Shifting the density of three strictly correlated dipoles on 10 sites of a square lattice

A finite lattice model has three dipoles, at most one per site. The sites are A (0,0), B (1,0), C (2,0), D (2,1), E (5,0), F (5,1), G (6,1), H (6,2), J (6,3), K (7,3):

  A B C     E
      D     F G
              H
              J K

The dipolar pair energy 216/r³ is rounded to w = 216, 76, 27, 19, 10, 8, 7, 5, 3, 3, 2, 2, 2, 1, 1, 1, 1, 1, 0 at squared distances r² = 1, 2, 4, 5, 8, 9, 10, 13, 16, 17, 20, 25, 26, 29, 34, 37, 40, 45, 58. For 0 ≤ x ≤ 0.6 the mean occupations are ρ = A 0.4, B 0.3, C x, D x, E 0.3, F 0.2, G 0.6 − x, H 0.3, J 0.3, K 0.6 − x. A plan is a mixture of configurations (lists of occupied sites) with these means, and V(x) is the least mean repulsion of any plan.

The pair energies are
    B   C   D E   F   G   H   J   K
A 216  27  19 2   2   1   1   1   0
B     216  76 3   3   2   1   1   1
C         216 8   7   3   2   2   1
D             7   8   3   3   2   1
E               216  76  19   7   5
F                   216  76  19  10
G                       216  27  19
H                           216  76
J                               216

Lower bounds. For a potential u on the sites, let c be the least of repulsion minus summed u over the 120 configurations. Averaging over a plan gives V(x) ≥ c + Σ u_i ρ_i(x), a line of slope u_C + u_D − u_G − u_K. Each u below is optimal at the stated x, and a configuration that attains c is in brackets.
1. At x = 0, u = (0, 1, 3, 3, 80, 137, 145, 145, 87, 78) has c = 22 − 225 = −203 (AEH) and Σuρ = 255.1 − 217x, so V ≥ 52.1 − 217x.
2. At x = 0.6, u = (22, 80, 221, 213, 10, 10, 5, 4, 3, 0) has c = 36 − 253 = −217 (ACF) and Σuρ = 42.9 + 429x, so V ≥ −174.1 + 429x.
3. Lines 1 and 2 cross at x ≈ 0.35, where u = (7, 64, 70, 63, 6, 16, 21, 21, 9, 0) has c = 30 − 98 = −68 (ACH) and Σuρ = 48.6 + 112x, so V ≥ −19.4 + 112x.
4. Lines 1 and 3 cross at x ≈ 0.22, where u = (0, 1, 3, 3, 2, 13, 21, 21, 9, 0) has c = 23 − 24 = −1 (ADG) and Σuρ = 25.1 − 15x, so V ≥ 24.1 − 15x.
5. Lines 2 and 3 cross at x ≈ 0.49, where u = (18, 75, 81, 74, 6, 10, 4, 4, 3, 0) has c = 36 − 109 = −73 (ACF) and Σuρ = 38 + 151x, so V ≥ −35 + 151x.
6. Lines 1 and 4 cross at x ≈ 0.14, where u = (0, 1, 3, 3, 24, 35, 43, 99, 87, 78) has c = 22 − 123 = −101 (AEH) and Σuρ = 142.9 − 115x, so V ≥ 41.9 − 115x.
7. Lines 3 and 4 cross at x ≈ 0.34, where u = (7, 8, 13, 6, 5, 16, 21, 21, 9, 0) has c = 30 − 41 = −11 (ACH) and Σuρ = 31.5 − 2x, so V ≥ 20.5 − 2x.
8. Lines 2 and 5 cross at x ≈ 0.50, where u = (21, 78, 219, 212, 9, 10, 4, 4, 3, 0) has c = 36 − 250 = −214 (ACF) and Σuρ = 41 + 427x, so V ≥ −173 + 427x.
9. Lines 4 and 6 cross at x ≈ 0.18, where u = (0, 1, 3, 3, 2, 13, 21, 77, 65, 56) has c = 23 − 80 = −57 (ADH) and Σuρ = 92.3 − 71x, so V ≥ 35.3 − 71x.
10. Lines 4 and 7 cross at x ≈ 0.28, where u = (0, 1, 6, 6, 5, 16, 21, 21, 9, 0) has c = 23 − 27 = −4 (ADG) and Σuρ = 26.6 − 9x, so V ≥ 22.6 − 9x.

Upper bounds. At both ends, and wherever the highest line changes, a plan attains it:
x = 0: 0.2 AGK + 0.2 BGJ + 0.2 EHK + 0.1 AFK + 0.1 AGJ + 0.1 BFH + 0.1 EGK costs 0.2·20 + 0.2·30 + 0.2·100 + 0.1·12 + 0.1·29 + 0.1·80 + 0.1·100 = 52.1.
Lines 1 and 6, x = 10.2/102 = 0.1: 0.3 BGJ + 0.2 AEH + 0.2 AFK + 0.1 CGK + 0.1 DGK + 0.1 EHK costs 0.3·30 + 0.2·22 + 0.2·12 + 0.1·23 + 0.1·23 + 0.1·100 = 30.4.
Lines 6 and 9, x = 6.6/44 = 0.15: 0.2 AEH + 0.2 AFK + 0.2 BGJ + 0.1 CGK + 0.1 DGK + 0.05 BEH + 0.05 BEJ + 0.05 CHK + 0.05 DGJ costs 0.2·22 + 0.2·12 + 0.2·30 + 0.1·23 + 0.1·23 + 0.05·23 + 0.05·11 + 0.05·79 + 0.05·32 = 24.65.
Lines 9 and 4, x = 11.2/56 = 0.2: 0.2 AFK + 0.2 CGK + 0.1 ADH + 0.1 AEH + 0.1 BEH + 0.1 BEJ + 0.1 BGJ + 0.1 DGJ costs 0.2·12 + 0.2·23 + 0.1·23 + 0.1·22 + 0.1·23 + 0.1·11 + 0.1·30 + 0.1·32 = 21.1.
Lines 4 and 10, x = 1.5/6 = 0.25: 0.2 AFK + 0.15 ADH + 0.15 BEH + 0.15 BEJ + 0.15 CGK + 0.1 CGJ + 0.05 ADG + 0.05 DGJ costs 0.2·12 + 0.15·23 + 0.15·23 + 0.15·11 + 0.15·23 + 0.1·32 + 0.05·23 + 0.05·32 = 20.35.
Lines 10 and 7, x = 2.1/7 = 0.3: 0.2 ADH + 0.2 BEJ + 0.1 ADG + 0.1 AFK + 0.1 BEH + 0.1 CFK + 0.1 CGJ + 0.1 CGK costs 0.2·23 + 0.2·11 + 0.1·23 + 0.1·12 + 0.1·23 + 0.1·18 + 0.1·32 + 0.1·23 = 19.9.
Lines 7 and 3, x = 39.9/114 = 0.35: 0.25 BEJ + 0.2 ADH + 0.2 CFK + 0.15 ADG + 0.05 ACH + 0.05 BEH + 0.05 CGJ + 0.05 CGK costs 0.25·11 + 0.2·23 + 0.2·18 + 0.15·23 + 0.05·30 + 0.05·23 + 0.05·32 + 0.05·23 = 19.8.
Lines 3 and 5, x = 15.6/39 = 0.4: 0.2 ADG + 0.2 BEJ + 0.2 CFK + 0.1 ACH + 0.1 ADH + 0.1 BDH + 0.1 CEJ costs 0.2·23 + 0.2·11 + 0.2·18 + 0.1·30 + 0.1·23 + 0.1·80 + 0.1·17 = 25.4.
Lines 5 and 8, x = 138/276 = 0.5: 0.2 BDH + 0.2 CEJ + 0.1 ACF + 0.1 ACH + 0.1 ADF + 0.1 ADG + 0.1 BDJ + 0.1 CEK costs 0.2·80 + 0.2·17 + 0.1·36 + 0.1·30 + 0.1·29 + 0.1·23 + 0.1·79 + 0.1·14 = 40.5.
Lines 8 and 2, x = 1.1/2 = 0.55: 0.2 ACF + 0.15 BDH + 0.15 BDJ + 0.15 CEJ + 0.1 ADE + 0.1 CDH + 0.05 ACH + 0.05 ADG + 0.05 CEK costs 0.2·36 + 0.15·80 + 0.15·79 + 0.15·17 + 0.1·28 + 0.1·221 + 0.05·30 + 0.05·23 + 0.05·14 = 61.85.
x = 0.6: 0.2 ACF + 0.2 BDJ + 0.2 CDH + 0.1 ACH + 0.1 ADE + 0.1 BDE + 0.1 CEJ costs 0.2·36 + 0.2·79 + 0.2·221 + 0.1·30 + 0.1·28 + 0.1·86 + 0.1·17 = 83.3.
Mixing neighbouring plans attains it in between, so V is exact throughout. Its greatest sag below its end-to-end chord is 50.5, and relative to that the largest gap was 87% with 2 lines, 31% with 3, 7.8% with 4 or 5, 2.4% with 6 to 8 and 0.32% with 9.

At a kink two potentials are optimal, so their difference stops a combination of counts n from fluctuating:
x | slope | in every optimal plan
0.1 | −217 → −115 | 51n(FG) + 28n(E) + 23n(H) = 51, and also n(EFG) = 1
0.15 | −115 → −71 | n(ABCD) = 1
0.2 | −71 → −15 | n(HJK) = 1
0.25 | −15 → −9 | n(CDEF) = 1
0.3 | −9 → −2 | n(ABC) = 1
0.35 | −2 → 112 | 57n(CD) + 56n(B) + n(E) = 57, and also n(BCD) = 1
0.4 | 112 → 151 | 28n(GH) + 17n(FJ) + 11n(EK) = 28, and also n(EFGH) = 1
0.5 | 151 → 427 | 46n(CD) + n(ABE) = 47
0.55 | 427 → 429 | 2n(BC) + n(ADEG) = 3
For any bias b between 151 and 427, V(x) − bx is least at x = 0.5.